Handy–Bessis bounds for the potential −1/r − 0.5r + r² (three dimensions, ℓ = 1)

A particle in three dimensions has H = p² + V(r), with V = −1/r − 0.5r + r² and ħ = 2m = 1. Its angular momentum is ℓ = 1. Bound the lowest level of this sector, E₀.

Bounds, including derived ones, are rounded outwards (lower ones down, upper ones up). Widths come from the printed numbers.

The reduced radial function u obeys −u″ + Uu = Eu, with U = 2r⁻² − r⁻¹ − 0.5r + r², and vanishes at the origin like r². The lowest state has no node, so μₜ = ∫rᵗ Gu dr, with G = r², are the moments of a positive measure. For a test function Gh, (H − E)Gh = GR with
  R = −h″ − 4r⁻¹h′ + (r² − 0.5r − r⁻¹ − E)h.
At E = E₀, ∫GRu dr = 0. Taking h = rᵗ gives
  μₜ₊₂ − 0.5μₜ₊₁ − Eμₜ − μₜ₋₁ − t(t + 3)μₜ₋₂ = 0
With μ₀ = 1, in terms of E, μ₁ and μ₋₁,
  μ₂ = E + 0.5μ₁ + μ₋₁
  μ₃ = 1 + 0.5E + 0.25μ₁ + Eμ₁ + 4.5μ₋₁
  μ₄ = 10.5 + 0.25E + E² + 1.125μ₁ + Eμ₁ + 2.25μ₋₁ + Eμ₋₁
  μ₅ = (84 + 34E + 16E² + 305μ₁ + 12Eμ₁ + 16E²μ₁ + 34μ₋₁ + 80Eμ₋₁)/16

Their Hankel matrix must be positive, also when weighted by r⁻¹. For instance,
  μ₂ − μ₁² = E + 0.5μ₁ + μ₋₁ − μ₁² ≥ 0
  μ₁μ₃ − μ₂² = −E² + μ₁ − 0.5Eμ₁ − 2Eμ₋₁ + Eμ₁² + 3.5μ₁μ₋₁ − μ₋₁² ≥ 0
Where that fails, some h has R > 0, which the integral above forbids at E₀. At E = 2.4,
  h = r² − 6r + 9.6
  h′ = 2r − 6
  h″ = 2
  R = r⁴ − 6.5r³ + 10.2r² + 8.6r − 27.04 + 14.4r⁻¹
R is positive for r > 0, with minimum 0.64 at r ≈ 1.04. As h > 0 too, the local energy E + R/h exceeds E, and E₀ > 2.4 (Barta).
At E = 5.4,
  h = r⁴ − 9r³ + 23r² − 43.7
  h′ = 4r³ − 27r² + 46r
  h″ = 12r² − 54r + 46
  R = r⁶ − 9.5r⁵ + 22.1r⁴ + 36.1r³ − 186.9r² + 160.85r + 5.98 + 43.7r⁻¹
R is positive for r > 0, with minimum 0.47 at r ≈ 2.33. Here h changes sign at r ≈ 2.71. Kept only where h < 0, so that hR < 0, the test function is a trial state of energy below E, so E₀ < 5.4.
The table has the best bounds found as more moments are used, each with an exactly checked h. Diagonalization guides the search for E. The interval's width is relative to the first excitation energy in this sector, E₁ − E₀ ≈ 3.85.

moments up to | matrix size | E₀ | width | seconds
r² | 2 | none | — | 0.009
r⁴ | 3 | ≥ 2.7 | — | 0.02
r⁶ | 4 | [3.13, 4.9] | 0.46 | 0.02
r⁸ | 5 | [3.35, 3.55] | 0.052 | 0.02
r¹⁰ | 6 | [3.480, 3.542] | 0.016 | 0.03
r¹² | 7 | [3.487, 3.499] | 0.0031 | 0.04
r¹⁴ | 8 | [3.4924, 3.49382] | 3.7×10⁻⁴ | 0.04
r¹⁶ | 9 | [3.49333, 3.49369] | 9.4×10⁻⁵ | 0.05
r²⁰ | 11 | [3.4933862, 3.4933932] | 1.8×10⁻⁶ | 0.09
r²⁴ | 13 | [3.49339003, 3.49339031] | 7.3×10⁻⁸ | 0.1

With moments up to r⁸: without the matrix weighted by r⁻¹, only E₀ ≥ 2.4 is found. Any positive factor may multiply both the measure and the test function, which changes the recursion. With moments up to r⁸, and factors scaled to the diagonalized state's size:

factor | E₀ | width
exp(−0.7r) | [3.471, 3.62] | 0.039
exp(−2r) | [3.463, 3.518] | 0.014
exp(−4r) | [3.42, 3.55] | 0.034
exp(−0.2r²) | [3.4884, 3.511] | 0.0059
exp(−0.5r²) | ≤ 3.4975 | —
exp(−1.3r²) | ≤ 3.80 | —

With the factor exp(−0.2r²),
  R = −h″ + (0.8r − 4r⁻¹)h′ + (0.84r² − 0.5r + 2 − r⁻¹ − E)h
  0.84μₜ₊₂ − 0.5μₜ₊₁ + [0.4(2t + 5) − E]μₜ − μₜ₋₁ − t(t + 3)μₜ₋₂ = 0
At E = 3.486,
  h = r⁶ − 11r⁵ + 38r⁴ − 15.5r³ − 95r² − 196r + 777
  h′ = 6r⁵ − 55r⁴ + 152r³ − 46.5r² − 190r − 196
  h″ = 30r⁴ − 220r³ + 456r² − 93r − 190
  R = 0.84r⁸ − 9.74r⁷ + 40.734r⁶ − 60.674r⁵ − 49.918r⁴ + 270.693r³ − 308.65r² + 119.956r − 8.622 + 7r⁻¹
R is positive for r > 0, with minimum 0.27 at r ≈ 1.25. Also h > 0, so E₀ > 3.486.
At E = 3.52,
  h = r⁴ − 8.8r³ + 21.7r² + 7.2r − 63.8
  h′ = 4r³ − 26.4r² + 43.4r + 7.2
  h″ = 12r² − 52.8r + 43.4
  R = 0.84r⁶ − 7.892r⁵ + 24.308r⁴ − 13.546r³ − 74.656r² + 163.416r − 127.224 + 35r⁻¹
R is positive for r > 0, with minimum 0.099 at r ≈ 1.76. Here h changes sign at r ≈ 3.50, so E₀ < 3.52.

moments up to | E₀ with this factor | width | seconds
r² | none | — | 0.02
r⁴ | [3.33, 5.1] | 0.46 | 0.03
r⁶ | [3.36, 3.513] | 0.040 | 0.04
r⁸ | [3.4884, 3.511] | 0.0059 | 0.04
r¹⁰ | [3.4921, 3.4943] | 5.7×10⁻⁴ | 0.05
r¹² | [3.49330, 3.49346] | 4.2×10⁻⁵ | 0.07
r¹⁴ | [3.4933879, 3.493403] | 3.9×10⁻⁶ | 0.07
r¹⁶ | [3.4933887, 3.49339037] | 4.3×10⁻⁷ | 0.06
r²⁰ | [3.49339022, 3.49339024] | 5.2×10⁻⁹ | 0.1

Perturbation theory about the Coulomb potential −8/r, whose lowest state is r² exp(−2r), multiplies that state by 1 + h₁ + h₂ + …, with
  h₁ = (42r − 3r² − 2r³)/24
  h₂ = (7785r² − 1440r³ − 705r⁴ + 78r⁵ + 20r⁶)/5760
Its partial sums, of the terms as rounded, compare with the best bounds on E₀ as follows.

order | energy term | sum | (sum − nearer bound)/(E₁ − E₀)
0 and 1 | 4.25 | 4.250 | 0.20
2 | −81/64 ≈ −1.266 | 2.984 | −0.13
3 | 12995/16384 ≈ 0.793 | 3.777 | 0.074
4 | ≈ −0.593 | 3.184 | −0.080
5 | ≈ 2.220 | 5.404 | 0.50
6 | ≈ −18.503 | −13.099 | −4.3

Let E* be the lowest level for ℓ = 2. With test functions r³ exp(−0.2r²) h,
  R = −h″ + (0.8r − 6r⁻¹)h′ + (0.84r² − 0.5r + 2.8 − r⁻¹ − E)h
  0.84μₜ₊₂ − 0.5μₜ₊₁ + [0.4(2t + 7) − E]μₜ − μₜ₋₁ − t(t + 5)μₜ₋₂ = 0
  μ₂ = (−140 + 50E + 25μ₁ + 50μ₋₁)/42
  μ₃ = (−1400 + 1250E − 6935μ₁ + 2100Eμ₁ + 13850μ₋₁)/1764
  μ₄ = (2493400 − 724750E + 105000E² − 316175μ₁ + 105000Eμ₁ − 115750μ₋₁ + 105000Eμ₋₁)/74088
At E = 5.3,
  h = r² − 7r + 12.77
  h′ = 2r − 7
  h″ = 2
  R = 0.84r⁴ − 6.38r³ + 13.3268r² + 4.515r − 38.925 + 29.23r⁻¹
R is positive for r > 0, with minimum 0.037 at r ≈ 1.53. Also h > 0, so E* > 5.3.
At E = 5.56,
  h = r⁴ − 9r³ + 23.6r² + r − 56.6
  h′ = 4r³ − 27r² + 47.2r + 1
  h″ = 12r² − 54r + 47.2
  R = 0.84r⁶ − 8.06r⁵ + 24.764r⁴ − 8.72r³ − 102.42r² + 218.74r − 175.184 + 50.6r⁻¹
R is positive for r > 0, with minimum 0.18 at r ≈ 1.88. Here h changes sign at r ≈ 3.47, so E* < 5.56.
Moments up to r²⁰ put E* in [5.49339022, 5.49339024], and E* − E₀ in [1.99999998, 2.00000002].